Local energies for Rydberg atoms with blockade on a graph of eight sites and eleven bonds

The bonds ⟨ij⟩ are 1–2, 1–3, 2–4, 3–5, 3–6, 3–7, 3–8, 4–5, 4–6, 4–7, 4–8. Each atom is 0 or 1 (excited, at energy δ), and bonded atoms are never both excited. Each allowed flip has amplitude −g. Enclose the lowest eigenvalue E₀ for
  (a) g = 2 on sites 1, 2 and 1 elsewhere; δ = 0 on sites 3, 4 and −3 elsewhere
  (b) g = 1; δ = −1

Bounds are rounded outwards (lower ones down, upper ones up). Percentages come from the rounded numbers as printed.

(a) No off-diagonal element is positive, so by Perron–Frobenius some ground state is nonnegative and has every symmetry. Up to the site permutations (5 6 7 8), (5 6) and (1 2)(3 4), the amplitudes (with their weights) are ψ₁ on 00000000 (1), ψ₂ on 10000000 (2), ψ₃ on 00100000 (2), ψ₄ on 00001000 (4), ψ₅ on 10010000 (2), ψ₆ on 10001000 (8), ψ₇ on 00110000 (1), ψ₈ on 00001100 (6), ψ₉ on 10001100 (12), ψ₁₀ on 00001110 (4), ψ₁₁ on 10001110 (8), ψ₁₂ on 00001111 (1), ψ₁₃ on 10001111 (2). The weight w counts the configurations that share an amplitude. H is symmetric for the squared norm Σ wψ², and ⟨H⟩ = Σ wψ(Hψ)/Σ wψ². On the amplitudes, H acts as
  (Hψ)₁ = −4ψ₂ − 2ψ₃ − 4ψ₄
  (Hψ)₂ = −2ψ₁ − 3ψ₂ − ψ₅ − 4ψ₆
  (Hψ)₃ = −ψ₁ − 2ψ₅ − ψ₇
  (Hψ)₄ = −ψ₁ − 3ψ₄ − 4ψ₆ − 3ψ₈
  (Hψ)₅ = −ψ₂ − 2ψ₃ − 3ψ₅
  (Hψ)₆ = −ψ₂ − 2ψ₄ − 6ψ₆ − 3ψ₉
  (Hψ)₇ = −2ψ₃
  (Hψ)₈ = −2ψ₄ − 6ψ₈ − 4ψ₉ − 2ψ₁₀
  (Hψ)₉ = −2ψ₆ − 2ψ₈ − 9ψ₉ − 2ψ₁₁
  (Hψ)₁₀ = −3ψ₈ − 9ψ₁₀ − 4ψ₁₁ − ψ₁₂
  (Hψ)₁₁ = −3ψ₉ − 2ψ₁₀ − 12ψ₁₁ − ψ₁₃
  (Hψ)₁₂ = −4ψ₁₀ − 12ψ₁₂ − 4ψ₁₃
  (Hψ)₁₃ = −4ψ₁₁ − 2ψ₁₂ − 15ψ₁₃
The row sums are −10, −10, −4, −11, −6, −12, −2, −14, −15, −17, −18, −20, −21, so E₀ ≥ −21 (Gershgorin).

For any positive ψ, the lowest level is a weighted average of the entry-by-entry ratios Hψ/ψ, as the overlap of ψ with that nonnegative ground state shows. So the least ratio is a lower bound (Barta), while ⟨H⟩ is an upper bound. ψ = (1, 1, 1, 1, 1, 1, 1, 1, 1, 2, 2, 5, 6) gives Hψ = (−10, −10, −4, −11, −6, −12, −2, −16, −17, −34, −37, −92, −108), with ratios −10, −10, −4, −11, −6, −12, −2, −16, −17, −17, −18.5, −18.4, −18. The least gives E₀ ≥ −37/2 = −18.5, and ⟨H⟩ = (−10 − 20 − 8 − 44 − 12 − 96 − 2 − 96 − 204 − 272 − 592 − 460 − 1296)/(1 + 2 + 2 + 4 + 2 + 8 + 1 + 6 + 12 + 16 + 32 + 25 + 72) = −3112/183 ≤ −17.0054.

ψ = (1, 1, 1, 1, 1, 1, 1, 2, 2, 6, 6, 16, 18) gives Hψ = (−10, −10, −4, −14, −6, −15, −2, −34, −36, −100, −108, −288, −326), with ratios of about −10, −10, −4, −14, −6, −15, −2, −17, −18, −16.67, −18, −18, −18.11. The least gives E₀ ≥ −163/9 ≥ −18.1112, and ⟨H⟩ = (−10 − 20 − 8 − 56 − 12 − 120 − 2 − 408 − 864 − 2400 − 5184 − 4608 − 11736)/(1 + 2 + 2 + 4 + 2 + 8 + 1 + 24 + 48 + 144 + 288 + 256 + 648) = −2119/119 ≤ −17.8067.

Hence −18.1112 ≤ E₀ ≤ −17.8067, a gap of 11% of the trial energy's depth below the best unsymmetrized configuration (at −15). Numerically (uncertified) E₀ ≈ −17.9127, so the lower bound has 65% of the slack.

(b) Now
  (Hψ)₁ = −2ψ₂ − 2ψ₃ − 4ψ₄
  (Hψ)₂ = −ψ₁ − ψ₂ − ψ₅ − 4ψ₆
  (Hψ)₃ = −ψ₁ − ψ₃ − ψ₅ − ψ₇
  (Hψ)₄ = −ψ₁ − ψ₄ − 2ψ₆ − 3ψ₈
  (Hψ)₅ = −ψ₂ − ψ₃ − 2ψ₅
  (Hψ)₆ = −ψ₂ − ψ₄ − 2ψ₆ − 3ψ₉
  (Hψ)₇ = −2ψ₃ − 2ψ₇
  (Hψ)₈ = −2ψ₄ − 2ψ₈ − 2ψ₉ − 2ψ₁₀
  (Hψ)₉ = −2ψ₆ − ψ₈ − 3ψ₉ − 2ψ₁₁
  (Hψ)₁₀ = −3ψ₈ − 3ψ₁₀ − 2ψ₁₁ − ψ₁₂
  (Hψ)₁₁ = −3ψ₉ − ψ₁₀ − 4ψ₁₁ − ψ₁₃
  (Hψ)₁₂ = −4ψ₁₀ − 4ψ₁₂ − 2ψ₁₃
  (Hψ)₁₃ = −4ψ₁₁ − ψ₁₂ − 5ψ₁₃
The row sums are −8, −7, −4, −7, −4, −7, −4, −8, −8, −9, −9, −10, −10, so E₀ ≥ −10.

ψ = (2, 2, 1, 2, 1, 2, 1, 3, 3, 4, 4, 6, 6) gives Hψ = (−14, −13, −5, −17, −5, −17, −4, −24, −24, −35, −35, −52, −52), with ratios of about −7, −6.5, −5, −8.5, −5, −8.5, −4, −8, −8, −8.75, −8.75, −8.67, −8.67. The least gives E₀ ≥ −35/4 = −8.75, and ⟨H⟩ = (−28 − 52 − 10 − 136 − 10 − 272 − 4 − 432 − 864 − 560 − 1120 − 312 − 624)/(4 + 8 + 2 + 16 + 2 + 32 + 1 + 54 + 108 + 64 + 128 + 36 + 72) = −4424/527 ≤ −8.3946.

ψ = (3, 3, 1, 4, 1, 4, 1, 6, 6, 9, 9, 14, 14) gives Hψ = (−24, −23, −6, −33, −6, −33, −4, −50, −50, −77, −77, −120, −120), with ratios of about −8, −7.67, −6, −8.25, −6, −8.25, −4, −8.33, −8.33, −8.56, −8.56, −8.57, −8.57. The least gives E₀ ≥ −60/7 ≥ −8.5715, and ⟨H⟩ = (−72 − 138 − 12 − 528 − 12 − 1056 − 4 − 1800 − 3600 − 2772 − 5544 − 1680 − 3360)/(9 + 18 + 2 + 64 + 2 + 128 + 1 + 216 + 432 + 324 + 648 + 196 + 392) ≤ −8.4613.

Hence −8.5715 ≤ E₀ ≤ −8.4613, a gap of 3.2% of the trial energy's depth below the best unsymmetrized configuration (at −5). Numerically E₀ ≈ −8.4735, so the lower bound has 89% of the slack.